BH⁵⁺ at a bond length of 1.5, lowest π state: a lower bound from the local energy, built term by term

An electron moves around two fixed nuclei on the z axis: A, of charge 5, at z = −0.75, and B, of charge 1, at z = 0.75. The boron nucleus is A, not B. The electron's distances are a from A and b from B. E is the lowest level with angular momentum 1 about the z axis. In atomic units, without the constant Coulomb energy between A and B,
  H = −∇²/2 + V, with V = −5/a − 1/b.
A large variational calculation gives E ≈ −3.73477 (computed), and the continuum for this symmetry starts at 0. The task is to prove a lower bound without a basis set.

Use the prolate spheroidal coordinates λ = 2(a + b)/3 and μ = 2(a − b)/3, and let p = λ² − μ², so that λ ≥ 1, −1 ≤ μ ≤ 1 and V = 16μ/(3p) − 8λ/p. The lowest state is unique and has no nodes beyond those that its symmetry forces, so it is χ times a function of λ and μ, where χ = x + iy. As ∇²χ = 0, ∇²(χf) = χΔf, where Δf = ∇²f + 2∇χ·∇f/χ. Then
  |∇λ|² = 16(λ² − 1)/(9p), |∇μ|² = 16(1 − μ²)/(9p), ∇λ·∇μ = 0, Δλ = 64λ/(9p), Δμ = −64μ/(9p).

The local energy of φ = χ exp(−S) is
  W = Hφ/φ = V + ΔS/2 − |∇S|²/2.
For any state ψ of this form, integration by parts gives ⟨ψ|H − W|ψ⟩ = ∫|∇ψ − ψ∇φ/φ|²/2 ≥ 0, so E ≥ inf W (Barta's inequality). Here S must be finite inside the region. It may have cusps, but no kink across a surface, which would add a delta function to W. W is concave in the coefficients of S, so optimizing them is a convex problem with one constraint for each configuration, and only a few constraints are active. Adding a multiple of f to S changes W at the rate Δf/2 − ∇S·∇f. It can raise the best bound by at most its coefficient times the sum of these rates, weighted by the active constraints' Lagrange multipliers. Limits are for ε → 0⁺. Where W diverges, the constraint is that its leading coefficient is not negative, and the rates are those of that coefficient. The rates use the printed coefficients. Multipliers and optimized values are only computed. The multipliers add up to 1, apart from those where W diverges, and negligible ones are left out. “Proved” means that W ≥ the bound, with its denominators cleared, was verified rigorously for all configurations by Bernstein subdivision. Proved bounds are rounded down, and the gaps and their percentages come from the bounds and E as printed.

Start with S = αλ + βμ, for which
  W = −8α²(λ² − 1)/(9p) − 8β²(1 − μ²)/(9p) + 8(4α − 9)λ/(9p) + 16(3 − 2β)μ/(9p).
With β = 1.5 and α = 2.25, E ≥ −4.5 is proved, which leaves a gap of 0.77 to the computed E.
At the optimum, the active constraints are:
  (1) λ = 3, μ = 1 (on the axis, 1.5 from B): W = −8α²/9 + 4α/3 − 4β/9 − 7/3, multiplier 1
  (2) λ = 1, μ = ε − 1 (at A): εW → 16α/9 + 16β/9 − 20/3, multiplier 0.87
  (3) λ = 1 + ε, μ = 1 (at B): εW → 16α/9 − 16β/9 − 4/3, multiplier 0.62
Constraint (1) lies on μ = 1, where
  W = −8α²/9 + 16(3 − 2β)/(9(λ² − 1)) + 8(4α − 9)λ/(9(λ² − 1)).

Each new term comes from a scan of simple ones, with constants sized from the variational wave function. Every candidate in turn is added, with all the coefficients roughly optimized, and one is picked by how much of the gap it closes, with a penalty for a long Δf. The other candidates shown are sampled afterwards, favouring those that gain, but leaving out any that beat it or nearly tie. Pairs of the candidates shown are tried too, though some may be skipped. A pair is kept only if it looks clearly better than those tried that include the term picked and have no tiny coefficient. The search also tries dropping a term that it added earlier, or changing any constant in it. These tries are reported only when they are adopted.

Round 1. About 25 candidates are tried for a term γf, including these:
  f = 1/(3 + μ), Δf = (64μ/(3 + μ)² + 32(1 − μ²)/(3 + μ)³)/(9p).
  f = λμ, Δf = 0.
  f = μ², Δf = 32(1 − 5μ²)/(9p).
  f = ln(1.5 − μ), Δf = (64μ/(1.5 − μ) − 16(1 − μ²)/(1.5 − μ)²)/(9p).
  f = λ/(5 + λ), Δf = (64λ/(5 + λ) + 32(1 − 3λ²)/(5 + λ)² + 32(λ³ − λ)/(5 + λ)³)/(9p).
  f = ln(1 + μ²), Δf = (32(1 − 5μ²)/(1 + μ²) + 64(μ⁴ − μ²)/(1 + μ²)²)/(9p).
  f = ln(λ² + μ²), Δf = 32(2 + 3λ² + 3μ²)/(9(λ² + μ²)²).
With all the coefficients optimized again:
  f | rates at (1), (2), (3) | weighted sum | best γ | bound
  1/(3 + μ) | 0.028, −0.44, 0.11 | −0.29 | −4.2 | −3.88
  λμ | −4, 0, 0 | −4 | no gain (meaning under about 1% of what is left to gain)
  μ² | −0.89, −3.6, −3.6 | −6.3 | −0.17 | −3.80
  ln(1.5 − μ) | 0.89, −0.71, 3.6 | 2.5 | 0.66 | −3.76
  λ/(5 + λ) | −0.23, 0.25, 0.25 | 0.14 | no gain
  ln(1 + μ²) | −0.44, −1.8, −1.8 | −3.1 | −0.29 | −3.80
  ln(λ² + μ²) | −1.8, 0, 0 | −1.8 | no gain
Keep ln(1.5 − μ), so that S = αλ + βμ + γ ln(1.5 − μ).
With γ = 0.66, β = 2.077 and α = 1.97, E ≥ −3.758 is proved, which leaves a gap of 0.023.
At the optimum, the active constraints are:
  (1) λ = 1.63, μ = −0.23 (1.1 from A): multiplier 0.6
  (2) λ = 1.63, μ = −0.86 (0.58 from A): multiplier 0.4

Round 2. About 20 candidates are tried for a term δf, including these:
  f = λ/(2 + λ), Δf = (64λ/(2 + λ) + 32(1 − 3λ²)/(2 + λ)² + 32(λ³ − λ)/(2 + λ)³)/(9p).
  f = ln(λ), Δf = 16(1/λ² + 3)/(9p).
  f = ln(0.1 + μ²), Δf = (32(1 − 5μ²)/(0.1 + μ²) + 64(μ⁴ − μ²)/(0.1 + μ²)²)/(9p).
  f = ln(3 + μ), Δf = (16(μ² − 1)/(3 + μ)² − 64μ/(3 + μ))/(9p).
With all the coefficients optimized again:
  f | rates at (1), (2) | weighted sum | best δ | bound
  λ/(2 + λ) | −0.048, −0.065 | −0.055 | −0.40 | −3.7360
  ln(λ) | −0.21, −0.29 | −0.24 | −0.076 | −3.7396
  ln(0.1 + μ²) | 3.7, −2.6 | 1.2 | no gain
  ln(3 + μ) | −0.325, 0.516 | 0.011 | no gain
Keep λ/(2 + λ), so that S = αλ + βμ + γ ln(1.5 − μ) + δλ/(2 + λ).
With δ = −0.399, γ = 0.65, β = 2.0692 and α = 2.02974, E ≥ −3.73609 is proved, which leaves a gap of 0.0013.
At the optimum, the active constraints are:
  (1) λ = 2.14, μ = −0.23 (1.4 from A): multiplier 0.63
  (2) λ = 1.3, μ = −0.87 (0.32 from A): multiplier 0.2
  (3) λ = 1.3, μ = −0.23 (0.80 from A): multiplier 0.17

Round 3. About 18 candidates are tried for a term ηf, including these:
  f = ln(1.5 + μ), Δf = (16(μ² − 1)/(1.5 + μ)² − 64μ/(1.5 + μ))/(9p).
  f = μ⁶, Δf = 32(5μ⁴ − 9μ⁶)/(3p).
  f = μ².
  f = ln(λ² + μ²).
  f = ln(3 + μ).
With all the coefficients optimized again:
  f | rates at (1), (2), (3) | weighted sum | best η | bound
  ln(1.5 + μ) | −0.47, 3.4, −1.3 | 0.16 | 0.0011 | −3.73598
  μ⁶ | 0.017, −3.4, 0.048 | −0.66 | no gain
  μ² | 0.58, −3.9, 1.6 | −0.14 | −0.0046 | −3.73580
  ln(λ² + μ²) | −1.2, 0.63, 2.5 | −0.21 | no gain
  ln(3 + μ) | −0.186, 1.12, −0.515 | 0.019 | 0.022 | −3.73590
Keep μ², so that S = αλ + βμ + γ ln(1.5 − μ) + δλ/(2 + λ) + ημ².
With η = −0.005, δ = −0.399, γ = 0.603, β = 2.0413 and α = 2.02965, E ≥ −3.73583 is proved, which leaves a gap of 0.0011.
At the optimum, the active constraints are:
  (1) λ = 2.14, μ = 0.03 (1.6 from B): multiplier 0.48
  (2) λ = 1.3, μ = −0.71 (0.44 from A): multiplier 0.37
  (3) λ = 2.14, μ = −0.72 (1.1 from A): multiplier 0.14
  (4) λ = 1.3, μ = 0 (in the midplane): multiplier 0.01

Round 4. Try other constants in the term ln(1.5 − μ), written as ln(1 + k − μ):
  k = 0.1: −3.73713
  k = 0.2: −3.73667
  k = 1: −3.73509
Keep k = 1, so that S = αλ + βμ + γ ln(2 − μ) + δλ/(2 + λ) + ημ².
With η = 0.0126, δ = −0.399, γ = 1.147, β = 2.21717 and α = 2.02936, E ≥ −3.73511 is proved, which leaves a gap of 0.00034.

In all, S = 2.02936λ + 2.21717μ + 1.147 ln(2 − μ) − 0.399λ/(2 + λ) + 0.0126μ²
gives E ≥ −3.73511. The gap is 0.044% of the first one, and 0.0091% of the binding energy. Optimized, all the terms give −3.73509, and leaving out one that was added earlier would give:
  without ln(2 − μ): −3.784
  without λ/(2 + λ): −3.757